A one-dimensional cluster A₂B₂C with contact forces

The real line holds two bosons A of mass 9, two bosons B of mass 2 and a fixed centre C. H = Σpᵢ²/2mᵢ + Σgᵢⱼδ(xᵢ − xⱼ) over ten pairs (ħ = 1), where g(AA) = 2, g(AB) = −1, g(AC) = 0, g(BB) = −1 and g(BC) = −1. Is A₂B₂C stable, and where is the bottom E of its spectrum?

Decimal bounds, including those on the margin of stability, are rounded outwards (lower ones down, upper ones up). Percentages come from the printed bounds.

A pair of reduced mass μ has the cusp exp(−κ|x|), with κ = −μg: κ(AA) = −2 × 9/2 = −9, κ(AB) = 1 × 18/11 = 18/11, κ(AC) = 0 × 9 = 0, κ(BB) = 1 × 1 = 1 and κ(BC) = 1 × 2 = 2. So AB is bound at −½ × 18/11 × 1 = −9/11, B₂ is bound at −½ × 1 × 1 = −1/2 and BC is bound at −½ × 2 × 1 = −1.

Share each particle's kinetic energy equally among its attractive pairs (two for A, four for B), which then have reduced masses μ(AB) = 72/13, μ(BB) = 4 and μ(BC) = 8. Dropping the AA repulsion leaves E ≥ −Σμg²/2 = −274/13 ≥ −21.0770.

Barta: E is at least the least Hψ/ψ of any positive ψ. The product ψ of the ten cusps cancels every δ, and decays in each gap at the rate a = Σκ of the pairs spanning it. With vᵢ = −∂ᵢ ln ψ/mᵢ, the 16 orderings up to reflection have
ordering | a | v | Hψ/ψ = −Σ½mv²
AABBC | −63/11, 72/11, 69/11, 4 | 7/11, −15/11, 3/22, 25/22, 0 | −23/2
AABCB | −63/11, 72/11, 69/11, 69/11 | 7/11, −15/11, 3/22, 0, 69/22 | −441/22
AACBB | −63/11, 72/11, 116/11, 69/11 | 7/11, −15/11, 0, 47/22, 69/22 | −541/22
ABABC | −63/11, −30/11, 69/11, 4 | 7/11, −3/2, −1, 25/22, 0 | −217/22
ABACB | −63/11, −30/11, 69/11, 69/11 | 7/11, −3/2, −1, 0, 69/22 | −405/22
ABBAC | −63/11, −30/11, −19/11, 4 | 7/11, −3/2, −1/2, −7/11, 0 | −1487/242
ABBCA | −63/11, −30/11, −19/11, −63/11 | 7/11, −3/2, −1/2, 0, −7/11 | −1487/242
ABCAB | −63/11, −30/11, −30/11, 69/11 | 7/11, −3/2, 0, −1, 69/22 | −405/22
ABCBA | −63/11, −30/11, −30/11, −63/11 | 7/11, −3/2, 0, 3/2, −7/11 | −1971/242
ACABB | −63/11, −19/11, 116/11, 69/11 | 7/11, 0, −15/11, 47/22, 69/22 | −541/22
ACBAB | −63/11, −19/11, −30/11, 69/11 | 7/11, 0, 1/2, −1, 69/22 | −361/22
BAABC | 69/11, −30/11, 69/11, 4 | −69/22, 1, −1, 25/22, 0 | −4871/242
BAACB | 69/11, −30/11, 69/11, 69/11 | −69/22, 1, −1, 0, 69/22 | −6939/242
BABAC | 69/11, −30/11, −19/11, 4 | −69/22, 1, −1/2, −7/11, 0 | −361/22
BACAB | 69/11, −30/11, −30/11, 69/11 | −69/22, 1, 0, −1, 69/22 | −6939/242
BBAAC | 69/11, 116/11, −19/11, 4 | −69/22, −47/22, 15/11, −7/11, 0 | −541/22
The least value, in BAACB and BACAB, proves E ≥ −6939/242 ≥ −28.6736. The rate between A and AB₂C is −63/11, so ψ is not normalizable and is no trial state.

The v need not be a gradient. Squaring ∂ᵢ + mᵢvᵢ proves E ≥ −max Σ½mv² whenever the separation speeds of two neighbours, before and after their exchange, add up to at least −2g: −4 for AA, 2 for AB, 0 for AC, 2 for BB and 2 for BC. The centre C keeps v = 0. The optimum rounds to this, with v reversed and negated in mirror images.
ordering | v | Σ½mv²
AABBC | 0, −1.48, −0.81, 0.19, 0 | 10.549
AABCB | 0, −1.11, −0.46, 0, 2.19 | 10.55215
AACBB | 0, −0.61, 0, 1.54, 2.54 | 10.49765
ABABC | −1.18, −1.79, −0.46, 0.41, 0 | 10.5902
ABACB | −0.76, −1.43, −0.08, 0, 2.41 | 10.481
ABBAC | −1.18, −1.73, −0.73, 0.4, 0 | 10.5116
ABBCA | −1.23, −1.61, −0.61, 0, 0.4 | 10.49225
ABCAB | −0.79, −1.31, 0, −0.08, 2.45 | 10.55585
ABCBA | −0.86, −1.39, 0, 1.39, 0.86 | 10.5206
ACABB | 0, 0, −0.61, 1.55, 2.55 | 10.57945
ACBAB | −0.27, 0, 0.69, 0.53, 2.91 | 10.5363
BAABC | −2.13, 0.48, −1.05, 0.04, 0 | 10.53655
BAACB | −2.19, 0.48, −0.35, 0, 2.04 | 10.54575
BABAC | −3, −0.45, −0.64, 0.27, 0 | 10.6489
BACAB | −2.17, 0.35, 0, −0.35, 2.17 | 10.5203
BBAAC | −2.36, −1.36, 0.83, 0, 0 | 10.51925
In ACABB, for instance, AC has 0 + 0 = 0 with CAABB, CA has −0.61 + 0.61 = 0 with AACBB, AB has 2.16 − 0.16 = 2 with ACBAB and BB has 2 × 1 = 2. Hence E ≥ −10.6489.

For an upper bound, let the rate in a gap depend freely on the two groups that it separates: a = 3.1 for A–AB₂C, 5.1 for B–A₂BC, 9.4 for C–A₂B₂, 10.4 for A₂–B₂C, 5.6 for AB–ABC, 7 for AC–AB₂, 9 for B₂–A₂C and 10.5 for BC–A₂B.
ordering | probability | v | Σ½mv² | contacts Σga
AABBC | 0.0202 | −31/90, −73/90, −0.05, 0.55, 0 | 3.799 | 6.2 − 10.4 − 10.5 − 9.4 = −24.1
AABCB | 0.0373 | −31/90, −73/90, −0.05, 0, 2.55 | 9.999 | 6.2 − 10.4 − 10.5 − 5.1 = −19.8
AACBB | 0.0435 | −31/90, −73/90, 0, 1.95, 2.55 | 13.80 | 6.2 − 9 − 5.1 = −7.9
ABABC | 0.0376 | −31/90, −1.25, −49/90, 0.55, 0 | 3.733 | −3.1 − 5.6 − 10.5 − 9.4 = −28.6
ABACB | 0.0692 | −31/90, −1.25, −49/90, 0, 2.55 | 9.933 | −3.1 − 5.6 − 5.1 = −13.8
ABBAC | 0.0563 | −31/90, −1.25, −0.7, −4/15, 0 | 2.906 | −3.1 − 5.6 − 7 = −15.7
ABBCA | 0.1709 | −31/90, −1.25, −0.7, 0, 31/90 | 3.120 | −3.1 − 5.6 − 7 = −15.7
ABCAB | 0.1298 | −31/90, −1.25, 0, 1/18, 2.55 | 8.613 | −3.1 − 5.6 − 5.1 = −13.8
ABCBA | 0.1068 | −31/90, −1.25, 0, 1.25, 31/90 | 4.193 | −3.1 − 5.6 − 5.6 − 3.1 = −17.4
ACABB | 0.0646 | −31/90, 0, −2/9, 1.95, 2.55 | 11.06 | −9 − 5.1 = −14.1
ACBAB | 0.1039 | −31/90, 0, 0.7, 1/18, 2.55 | 7.540 | −7 − 5.6 − 5.1 = −17.7
BAABC | 0.0228 | −2.55, −1/18, −49/90, 0.55, 0 | 8.153 | −5.1 + 11.2 − 10.5 − 9.4 = −13.8
BAACB | 0.0421 | −2.55, −1/18, −49/90, 0, 2.55 | 14.35 | −5.1 + 11.2 − 5.1 = 1
BABAC | 0.0342 | −2.55, −1/18, −0.7, −4/15, 0 | 7.326 | −5.1 − 5.6 − 7 = −17.7
BACAB | 0.0395 | −2.55, −1/18, 0, 1/18, 2.55 | 13.03 | −5.1 − 5.1 = −10.2
BBAAC | 0.0213 | −2.55, −1.95, 2/9, −4/15, 0 | 10.85 | −5.1 − 9 + 14 = −0.1
The unrounded entries give E ≤ −7.4239, and sums of 3, 8 and 24 such functions, with identical particles told apart and then symmetrized, give −7.7154, −8.0845 and −8.2195 (4.2 s).

Against E ≤ −8.2195, relative gaps are 156% for shared kinetic energy, 249% for Barta and 28% for the unrounded v, whose bound is −10.5394 (50 ms). Dropping the AA repulsion lowers that to −11.649. Uncertified, the optimum's multipliers (and the trial state) give probability 0.133 (0.142) to ABCAB, 0.057 (0.129) to ABBCA and 0.109 (0.117) to ACBAB, the trial state's three likeliest orderings, while ⟨δ⟩ is under 0.01 (0.49) for AA, 2.85 (2.20) for AB, 1.66 (2.39) for AC, 2.54 (2.28) for BB and 3.56 (3.15) for BC.

The same bound on the fragments gives thresholds of at least −7.2196 for A + AB₂C, at least −5.5321 for C + A₂B₂, at least −4.0001 for B + A₂BC, at least −3.3800 for A₂ + B₂C, at least −3.3629 for AB + ABC, at least −2.9321 for BC + A₂B, at least −2.8572 for AC + AB₂ and −1/2 for B₂ + A₂C. So A₂B₂C is stable, by at least 0.9999, or about 12% of |E|.